The best order of 5 unequal ions on a ring

5 classical particles move on a circle of radius 1: 3 of kind A (charge q = 1), 1 of kind B (charge q = 3) and 1 of kind C (charge q = 9). A pair at chord distance r adds qq′/r. Find the order in the ground state, and enclose its energy E₀.

Bounds, including the cost of other orders, are rounded outwards (lower ones down, upper ones up), and the closest rival's energy down and its slack up. Percentages come from the printed bounds.

Clusters first. Each pair is best off diametrically opposite, which gives AA 3 × 0.5, AB 3 × 1.5, AC 3 × 4.5, BC 1 × 13.5. So E₀ ≥ 33. The sum of a triple's three such pair energies has the minimum (certified as below) AAA 1.732 (×1), AAB 3.954 (×3), AAC 10.305 (×3), ABC 21.231 (×3). Each pair lies in 3 triples, and dividing the total by 3 gives E₀ ≥ 36.06. The 5 clusters of 4, divided by 3, give 38.53.

In a fixed cyclic order a pair's angle θ stays between 0 and 2π, and with r = 2 sin(θ/2) its energy has a second derivative of at least (1/8)qq′. Under shifts δ with Σqδ = 0, the pairs' Taylor terms ½ × (1/8)qq′(δ − δ′)² add up to (15/16)Σqδ², as Σq = 15. So trial angles with net torques G (per radian) bound their whole order by E ≥ E_trial − Σ (4/15)G²/q. Take AABAC at 0, 40, 100, 165, 265 degrees. For each later particle, a row gives the distance, the pair energy and the torque on that particle, each calculated from the angles.
A₁ | 0.684, 1.462, 2.008 | 1.532, 1.958, 0.822 | 1.983, 0.504, 0.033 | 1.475, 6.104, −2.796
A₂ | 1, 3, 2.598 | 1.774, 0.564, 0.147 | 1.848, 4.871, −1.009
B₃ | 1.075, 2.792, 2.191 | 1.983, 13.616, 0.896
A₄ | 1.532, 5.874, 2.465
particle | G | slack
A₁ | −0.067 | 0.0012
A₂ | 0.272 | 0.020
B₃ | 0.333 | 0.0099
A₄ | −0.094 | 0.0024
C₅ | −0.444 | 0.0058
The rows' pair energies sum to 10.028 + 8.435 + 16.408 + 5.874. The minimum for AABAC is therefore in [40.705, 40.745].

trial for AABAC | lower | upper | gap/E₀
equal spacing | 33.5 | 42.9 | 23%
equilibrium rounded to 5° | 40.705 | 40.745 | 0.098%
equilibrium rounded to 1° | 40.7261 | 40.7316 | 0.014%
equilibrium rounded to 0.1° | 40.730575 | 40.730605 | 7.4×10⁻⁵%
Measured from the final upper bound, the cluster bounds leave 19%, 11% and 5.4%.

The closest rival, AAABC, taken at 0, 40, 80, 140, 265, has the torques 0.034, 0.187, −0.028, −0.251, 0.058, so it can't go below its energy less its slack, 40.954 − 0.016 = 40.938. Certifying all 2 orders (up to rotation and reflection) at their equilibria, in interval arithmetic, took under 0.01 s.
rank | order | spacings, each to the nearest degree | E, at least
1 | AABAC | 42, 60, 63, 99, 97 | 40.730600
2 | AAABC | 40, 39, 59, 126, 96 | 40.950
The first equilibrium's energy is at most 40.730601. So 40.730600 ≤ E₀ ≤ 40.730601, and the ground state is AABAC. Any inequivalent order costs at least 0.21 more, about 0.52% of E₀.